Sobolev-type inequalities for a Coulomb-plus-quadratic potential in two dimensions

(a) A particle in two dimensions has H = −∇² + V with V = 4r² − 1/r (ħ²/2m = 1). E₀ is its lowest energy with angular momentum ℓ = 1. Bound E₀ from below by integrals over the classically allowed region.
(b) As in (a), with ℓ = 2.
(c) As in (a), with ℓ = 3.

Bounds are rounded outwards (lower ones down, upper ones up), and integrals are rounded up. Gaps and percentages come from the rounded numbers as printed.

(a) Writing ψ = re^(iθ)f(r) makes f a radial function in 4 dimensions, with ∇²f = f″ + 3f′/r and weight r³.

On the line, a well −v binds with energy at most κ², where κ^(2p − 1) = Cₚ∫vᵖ, C₁ = 1/2, C₂ = 3/16 and C₃ = 5/36 (Keller's sharp form of Sobolev's inequality). In the variable ln r, H ≥ μ says that the well r²(μ − V) binds with κ ≤ 1. V increases, so for μ = V(R) it is enough that Cₚ∫r^(2p − 1)(μ − V)ᵖ dr over (0, R) is at most 1.

With r = Rs, μ − V = a(1 − s²) + b(1/s − 1), where a = 4R² and b = 1/R. Let Iₚ = ∫r^(2p − 1)(μ − V)ᵖ over (0, R).

I₁ = R²(a/4 + b/2) = R⁴ + R/2. At R = 1.09, with each term rounded up, that is at most 1.412 + 0.545 = 1.957, within the allowed 2, so E₀ ≥ 4·1.09² − 1/1.09 > 3.834.

I₂ = R⁴(a²/24 + ab/10 + b²/12) = 2R⁸/3 + 2R⁵/5 + R²/12. At R = 1.24, with each term rounded up, that is at most 3.727 + 1.173 + 0.129 = 5.029, within the allowed 16/3, so E₀ ≥ 4·1.24² − 1/1.24 > 5.343.

I₃ = R⁶(a³/120 + 11a²b/420 + 9ab²/280 + b³/60) = 8R¹²/15 + 44R⁹/105 + 9R⁶/70 + R³/60. At R = 1.19, with each term rounded up, that is at most 4.301 + 2.006 + 0.366 + 0.029 = 6.702, within the allowed 36/5, so E₀ ≥ 4·1.19² − 1/1.19 > 4.824.

Upper bound. The mean energy of any trial state is at least E₀. The state f = e^(−a²r²/2) has ⟨rⁿ⁺²⟩/⟨rⁿ⟩ = (n + 4)/(2a²) and ⟨r⟩ = 3√π/(4a), and kinetic energy 2a². So ⟨H⟩ = 2a² + 8/a² − √π·a/2, which has a minimum near a = 1.47, and a = 3/2 gives E₀ ≤ 9/2 + 32/9 − 3√π/4 = 145/18 − 3√π/4 < 6.727.

So 5.343 ≤ E₀ ≤ 6.727, a gap of 32% of the kinetic energy (4.35). Numerically (uncertified) E₀ ≈ 6.7125. On the same scale the lower bounds 3.834, 5.343 and 4.824 miss it by 66%, 31% and 43%, and the upper by 0.33%.

(b) Writing ψ = r²e^(2iθ)f(r) makes f a radial function in 6 dimensions, with ∇²f = f″ + 5f′/r and weight r⁵.

In the variable ln r, H ≥ μ says that the well r²(μ − V) binds with κ ≤ 2. V increases, so for μ = V(R) it is enough that Cₚ∫r^(2p − 1)(μ − V)ᵖ dr over (0, R) is at most 2^(2p − 1).

With r = Rs, μ − V = a(1 − s²) + b(1/s − 1), where a = 4R² and b = 1/R.

I₁ = R²(a/4 + b/2) = R⁴ + R/2. At R = 1.3, with each term rounded up, that is at most 2.857 + 0.65 = 3.507, within the allowed 4, so E₀ ≥ 4·1.3² − 1/1.3 = 1947/325 > 5.990.

I₂ = R⁴(a²/24 + ab/10 + b²/12) = 2R⁸/3 + 2R⁵/5 + R²/12. At R = 1.65, with each term rounded up, that is at most 36.63 + 4.9 + 0.23 = 41.76, within the allowed 128/3, so E₀ ≥ 4·1.65² − 1/1.65 = 33937/3300 > 10.283.

I₃ = R⁶(a³/120 + 11a²b/420 + 9ab²/280 + b³/60) = 8R¹²/15 + 44R⁹/105 + 9R⁶/70 + R³/60. At R = 1.63, with each term rounded up, that is at most 187.7 + 34.1 + 2.5 + 0.1 = 224.4, within the allowed 1152/5, so E₀ ≥ 4·1.63² − 1/1.63 > 10.014.

Upper bound. The state f = e^(−a²r²/2) has ⟨rⁿ⁺²⟩/⟨rⁿ⟩ = (n + 6)/(2a²) and ⟨r⟩ = 15√π/(16a), and kinetic energy 3a². So ⟨H⟩ = 3a² + 12/a² − 3√π·a/8, which has a minimum near a = 1.44, and a = 23/16 gives E₀ ≤ 1587/256 + 3072/529 − 69√π/128 < 11.051.

So 10.283 ≤ E₀ ≤ 11.051, a gap of 12% of the kinetic energy (6.25). Numerically (uncertified) E₀ ≈ 11.0486. On the same scale the lower bounds 5.990, 10.283 and 10.014 miss it by 81%, 12% and 17%, and the upper by 0.038%.

(c) Writing ψ = r³e^(3iθ)f(r) makes f a radial function in 8 dimensions, with ∇²f = f″ + 7f′/r and weight r⁷.

In the variable ln r, H ≥ μ says that the well r²(μ − V) binds with κ ≤ 3. V increases, so for μ = V(R) it is enough that Cₚ∫r^(2p − 1)(μ − V)ᵖ dr over (0, R) is at most 3^(2p − 1).

With r = Rs, μ − V = a(1 − s²) + b(1/s − 1), where a = 4R² and b = 1/R.

I₁ = R²(a/4 + b/2) = R⁴ + R/2. At R = 1.5, with each term rounded up, that is at most 5.063 + 0.75 = 5.813, within the allowed 6, so E₀ ≥ 4·1.5² − 1/1.5 = 25/3 > 8.3333.

I₂ = R⁴(a²/24 + ab/10 + b²/12) = 2R⁸/3 + 2R⁵/5 + R²/12. At R = 1.935, with each term rounded up, that is at most 131.1 + 10.9 + 0.4 = 142.4, within the allowed 144, so E₀ ≥ 4·1.935² − 1/1.935 > 14.4601.

I₃ = R⁶(a³/120 + 11a²b/420 + 9ab²/280 + b³/60) = 8R¹²/15 + 44R⁹/105 + 9R⁶/70 + R³/60. At R = 1.94, with each term rounded up, that is at most 1516 + 164 + 7 + 1 = 1688, within the allowed 8748/5, so E₀ ≥ 4·1.94² − 1/1.94 > 14.5389.

Upper bound. The state f = e^(−a²r²/2) has ⟨rⁿ⁺²⟩/⟨rⁿ⟩ = (n + 8)/(2a²) and ⟨r⟩ = 35√π/(32a), and kinetic energy 4a². So ⟨H⟩ = 4a² + 16/a² − 5√π·a/16, which has a minimum near a = 1.43, and a = 17/12 gives E₀ ≤ 289/36 + 2304/289 − 85√π/192 < 15.2155.

So 14.5389 ≤ E₀ ≤ 15.2155, a gap of 8.3% of the kinetic energy (8.20). Numerically (uncertified) E₀ ≈ 15.21107. On the same scale the lower bounds 8.3333, 14.4601 and 14.5389 miss it by 84%, 9.2% and 8.2%, and the upper by 0.054%.